Lower bounds from smaller clusters, for charges (+2, +1, −1, −1, −1) of masses (1.5, 1, 1, 1, 1) in a plane

Five point charges move in a continuous plane, with H = Σ pᵢ²/2mᵢ + Σᵢ<ⱼ qᵢqⱼ/rᵢⱼ and ħ = 1. Particles 1 to 5 have charges +2, +1, −1, −1, −1 and masses 1.5, 1, 1, 1, 1. E is the bottom of the spectrum, at zero total momentum. No exclusion principle is imposed, as if identical particles were bosons or all had different internal states. Labels such as 13 name groups of particles. Bound E by splitting H.

Bounds are rounded outwards (lower ones down, upper ones up). Gaps, and percentages of them, come from the printed numbers.

If H is split into pieces, E is at least the sum of their ground energies. An attraction −g/r with kinetic energy νk²/2, where the momentum k is conjugate to the separation, has the ground energy −2g²/ν. An isolated pair has ν = 1/mᵢ + 1/mⱼ:
attracting pairs | g | ν | energy alone
13, 14, 15 | 2 | 5/3 | −4.8
23, 24, 25 | 1 | 2 | −1

Drop the repulsions (12, 34, 35, 45) and divide each particle's kinetic energy equally among its attractions. Rounded down, the pairs get ν₁₃ = ν₁₄ = ν₁₅ = 13/18; ν₂₃ = ν₂₄ = ν₂₅ = 5/6, so E ≥ −2[3 × 4/(13/18) + 3 × 1/(5/6)] ≥ −40.431. Better, particle 1 gives 1/3 to 13, 1/3 to 14 and 1/3 to 15; 2 gives 1/3 to 23, 1/3 to 24 and 1/3 to 25; 3 gives 0.81 to 13 and 0.19 to 23; 4 gives 0.81 to 14 and 0.19 to 24; 5 gives 0.81 to 15 and 0.19 to 25. Then ν₁₃ = ν₁₄ = ν₁₅ = 1.032; ν₂₃ = ν₂₄ = ν₂₅ = 0.5233, and E ≥ −2[3 × 4/1.032 + 3 × 1/0.5233] ≥ −34.722.

At zero total momentum p₁ can be eliminated, and any combination Σcₙpₙ with cⱼ − cᵢ = 1 (and c₁ = 0) is conjugate to the separation of i and j. A semidefinite program picks
k₁₃ = 0.382p₂ + p₃ + 0.233p₄ + 0.233p₅, ν₁₃ = 1.378
k₁₄ = 0.382p₂ + 0.233p₃ + p₄ + 0.233p₅, ν₁₄ = 1.378
k₁₅ = 0.382p₂ + 0.233p₃ + 0.233p₄ + p₅, ν₁₅ = 1.378
k₂₃ = −0.63p₂ + 0.37p₃ − 0.089p₄ − 0.089p₅, ν₂₃ = 0.89
k₂₄ = −0.63p₂ − 0.089p₃ + 0.37p₄ − 0.089p₅, ν₂₄ = 0.89
k₂₅ = −0.63p₂ − 0.089p₃ − 0.089p₄ + 0.37p₅, ν₂₅ = 0.89
To three decimals, Σνk² is 1.663p₂² + 1.664p₃² + 1.664p₄² + 1.664p₅² + 1.328p₂·p₃ + 1.328p₂·p₄ + 1.328p₂·p₅ + 1.331p₃·p₄ + 1.331p₃·p₅ + 1.331p₄·p₅, and twice the kinetic energy is 1.667p₂² + 1.667p₃² + 1.667p₄² + 1.667p₅² + 1.333p₂·p₃ + 1.333p₂·p₄ + 1.333p₂·p₅ + 1.333p₃·p₄ + 1.333p₃·p₅ + 1.333p₄·p₅. Unrounded, the latter minus the former is positive semidefinite. So E ≥ −2[3 × 4/1.378 + 3 × 1/0.89] ≥ −24.159.

A triple can also keep part of a repulsion. Each takes a positive part of the kinetic form, which fixes its three ν (rounded here, with their shares of the isolated values; the rest of each is spent in triples that lack that pair). Its energy is at least inf (hφ)/φ for its Hamiltonian h and any φ > 0 (Barta). Here log φ is a polynomial of 255 terms in compactified distances, and Bernstein expansions verify the infimum. With optimized shares:
134 (and likewise 135, 145): potential −0.77/r₁₃ − 0.77/r₁₄ + 0.97/r₃₄, with ν₁₃ = 0.5854 (35%), ν₁₄ = 0.5854 (35%), ν₃₄ = 0.2621 (13%). Its pair 13 alone would have −2.026, and the triple is above −2.0838.
234 (and likewise 235, 245): potential −0.035/r₂₃ − 0.035/r₂₄ + 0.03/r₃₄, with ν₂₃ = 0.05179 (2.6%), ν₂₄ = 0.05179 (2.6%), ν₃₄ = 0.00267 (0.13%). Its pair 23 alone would have −0.0473, and the triple is above −0.0671.
123 (and likewise 124, 125): potential −0.46/r₁₃ − 0.93/r₂₃ + (2/3)/r₁₂, with ν₁₃ = 0.4455 (27%), ν₂₃ = 1.1779 (59%), ν₁₂ = 0.2553 (15%). Its pair 23 alone would have −1.469, and the triple is above −1.5136.
So E ≥ −3 × 2.0838 − 3 × 0.0671 − 3 × 1.5136 ≥ −10.994.

From above, 300 correlated Gaussians give E ≤ −8.966, in ball arithmetic. Relative to that energy:
pieces | E ≥ | gap | seconds
pairs, equal shares | −40.431 | 351% | –
pairs, tuned shares | −34.722 | 287% | –
pairs, mixed momenta | −24.159 | 169% | 0.03
triples | −10.994 | 23% | 200
Thus −10.994 ≤ E ≤ −8.966, from the row for triples. Triples close 87% of the gap that pairs leave.

The rest is uncertified. The triples' own trial energies add up to −10.795, so up to about 9.8% of their gap comes from bounding them, and the rest from the splitting. With the repulsions dropped, the best triples would give about −23.3. In the Gaussian state the repulsion is 2.66 (12) and 5.43 (34, 35, 45), or 53% of the pairs' gap of 15.193. Each triple's mean in that state exceeds its bound. The last column is the loss, relative to |E|, of the best splitting without that triple and its copies.
triple | mean | excess, over all copies | loss without it
134 (×3) | −1.7382 | 1.0368 | 60%
234 (×3) | −0.0284 | 0.1161 | under 0.5%
123 (×3) | −1.2221 | 0.8745 | 42%

The relaxations' optimal ⟨1/r⟩, beside the Gaussian state's:
pairs | coupling | pairs' optimum | triples' optimum | Gaussians
12 | +2 | dropped | 1.3 | 1.33
13, 14, 15 | −2 | 5.81 | 3.4 | 3.50
23, 24, 25 | −1 | 4.49 | 2.4 | 1.68
34, 35, 45 | +1 | dropped | 1.2 | 1.81